Magnetization steps of spins 3/2 on an elongated square pyramid

All 9 sites have spin s = 3/2. H = Σ J Sᵢ·Sⱼ over 16 bonds:
J = 1 on 1–2, 1–4, 1–5, 1–9, 2–3, 2–6, 2–9, 3–4, 3–7, 3–9, 4–8, 4–9, 5–6, 5–8, 6–7, 7–8
Bound the lowest energy E(S) of each total spin. With M the total Sᶻ, which M are provably the ground state's in H − hM?

Bounds on E(S) are rounded outwards (lower ones down, upper ones up), and the largest ε is rounded up. Gaps, steps and percentages come from the printed numbers.

The polarized state has E(27/2) = 16×2.25 = 36. A magnon Σ uᵢS⁻ᵢ lowers this by ε if εuᵢ = Σⱼ J sⱼ(uᵢ − uⱼ). Here Σⱼ J sⱼ is 6 on {1,2,3,4,9} and 4.5 on {5,6,7,8}, which leads to ε(ε² − (21/2)ε + 81/4)(ε² − (21/2)ε + 99/4)²(ε² − (33/2)ε + 261/4) = 0. The largest ε is the top root of ε² − (33/2)ε + 261/4, just under 9.9271. With each spin split into 2s spins 1/2, magnons are bosons whose hard cores and SᶻSᶻ repulsion (J > 0) only raise the energy, so E(27/2 − k) ≥ 36 − 9.9271k, and ε is the saturation field.

For S = 5/2, split H − 2M into solvable pieces, whose minima add up to a lower bound. S(A) sums the spins on the sites A, and a ⊗ b → c gives the sizes of two spins and of their sum. M′ is a piece's own M:
  0.25 S(1,2,9)² − 0.5M′ is least at spin 1/2: 0.25×0.75 − 0.5×(1/2) = −0.0625; likewise S(1,4,9)², S(2,3,9)² and S(3,4,9)²
  0.5 S(1,6)·S(2,5) − 0.5M′ is least at 3 ⊗ 3 → 0: 0.5×(−12) − 0.5×0 = −6; likewise S(1,8)·S(4,5), S(2,7)·S(3,6) and S(3,8)·S(4,7)
  0.5 S(5,7)·S(6,8) − M′ is least at 3 ⊗ 3 → 1: 0.5×(−11) − 1×1 = −6.5
Bonds in several pieces get their full J: 2×0.5 = 1 on 1–2, 1–5, 1–9, 5–6 (and bonds equivalent by symmetry). The pieces' fields total 4×0.5 = 2 on 1, 2, 3, 4, 9; 1 + 2×0.5 = 2 on 5, 6, 7, 8. Subtract the squares' s(s+1) terms, 11.25. The sum is −4×0.0625 − 4×6 − 6.5 − 11.25 = −42, so at M = S, E(S) ≥ −42 + 2S.

A moment bound minimizes ⟨H⟩ requiring only ⟨O†O⟩ ≥ 0 for spin polynomials O of a given degree (at degree 3, scalars and vectors on connected sites), and that S² acts as S(S+1) in the moments used. From degree 2 it also uses two facts about a sector's lowest state: ⟨[H, Sᵢ·Sⱼ×Sₖ]⟩ = 0, and ⟨[O, [H, O]]⟩ ≥ 0 for O = Σ c Sᵢ·Sⱼ. At S = 5/2 the sizes are 9 (<0.1 s), 125 (0.1 s) and 753 (1 s) moments. Certified bounds on E(S), with the pieces retuned for each S:
S | multiplets | magnons ≥ | pieces ≥ | degree 1 ≥ | degree 2 ≥ | degree 3 ≥ | trial ≤
25/2 | 8 | 26.072 | 25.500 | 10.912 | 25.959 | 26.072 | 26.073
23/2 | 36 | 16.145 | 15.586 | 1.950 | 16.721 | 16.906 | 16.911
21/2 | 120 | 6.218 | 6.750 | −6.249 | 8.266 | 8.493 | 8.504
19/2 | 321 | −3.709 | −1.667 | −13.687 | 0.586 | 0.832 | 0.849
17/2 | 720 | −13.636 | −9.000 | −20.366 | −6.323 | −6.073 | −6.051
15/2 | 1392 | −23.563 | −15.500 | −26.287 | −12.463 | −12.221 | −12.194
13/2 | 2352 | −33.490 | −21.000 | −31.452 | −17.836 | −17.609 | −17.577
11/2 | 3501 | −43.417 | −26.375 | −35.862 | −22.443 | −22.233 | −22.197
9/2 | 4600 | −53.344 | −30.500 | −39.515 | −26.288 | −26.092 | −26.051
7/2 | 5300 | −63.271 | −34.000 | −42.414 | −29.369 | −29.182 | −29.138
5/2 | 5256 | −73.199 | −37.000 | −44.555 | −31.689 | −31.502 | −31.455
3/2 | 4269 | −83.126 | −39.000 | −45.938 | −33.233 | −33.039 | −32.997
1/2 | 2400 | −93.053 | −39.000 | −46.542 | −33.853 | −33.751 | −33.737

Relative to the spectrum's width, about 36 + 33.737 = 69.737, the worst gaps to the trial energies are 85% for magnons (at S = 1/2), 8.6% for pieces (at S = 3/2), 22% for degree 1 (at S = 25/2), 0.39% for degree 2 (at S = 17/2) and 0.067% for degree 3 (at S = 5/2).

M = S is lowest wherever its trial energy − hS is below the lower bound − hS′ of every other spin S′. That proves these steps below saturation:
  M = 1/2 between h = 0 and −33.039 + 33.737 = 0.698
  M = 3/2 between h = −32.997 + 33.751 = 0.754 and −31.502 + 32.997 = 1.495
  M = 5/2 between h = −31.455 + 33.039 = 1.584 and −29.182 + 31.455 = 2.273
  M = 7/2 between h = −29.138 + 31.502 = 2.364 and −26.092 + 29.138 = 3.046
  M = 9/2 between h = −26.051 + 29.182 = 3.131 and −22.233 + 26.051 = 3.818
  M = 11/2 between h = −22.197 + 26.092 = 3.895 and −17.609 + 22.197 = 4.588
  M = 13/2 between h = −17.577 + 22.233 = 4.656 and −12.221 + 17.577 = 5.356
  M = 15/2 between h = −12.194 + 17.609 = 5.415 and −6.073 + 12.194 = 6.121
  M = 17/2 between h = −6.051 + 12.221 = 6.17 and 0.832 + 6.051 = 6.883
  M = 19/2 between h = 0.849 + 6.073 = 6.922 and 8.493 − 0.849 = 7.644
  M = 21/2 between h = 8.504 − 0.832 = 7.672 and 16.906 − 8.504 = 8.402
  M = 23/2 between h = 16.911 − 8.493 = 8.418 and 26.072 − 16.911 = 9.161
  M = 25/2 between h = 26.073 − 16.906 = 9.167 and 36 − 26.073 = 9.927
The widest of these, at 25/27 of the full M, spans 7.7% of the saturation field.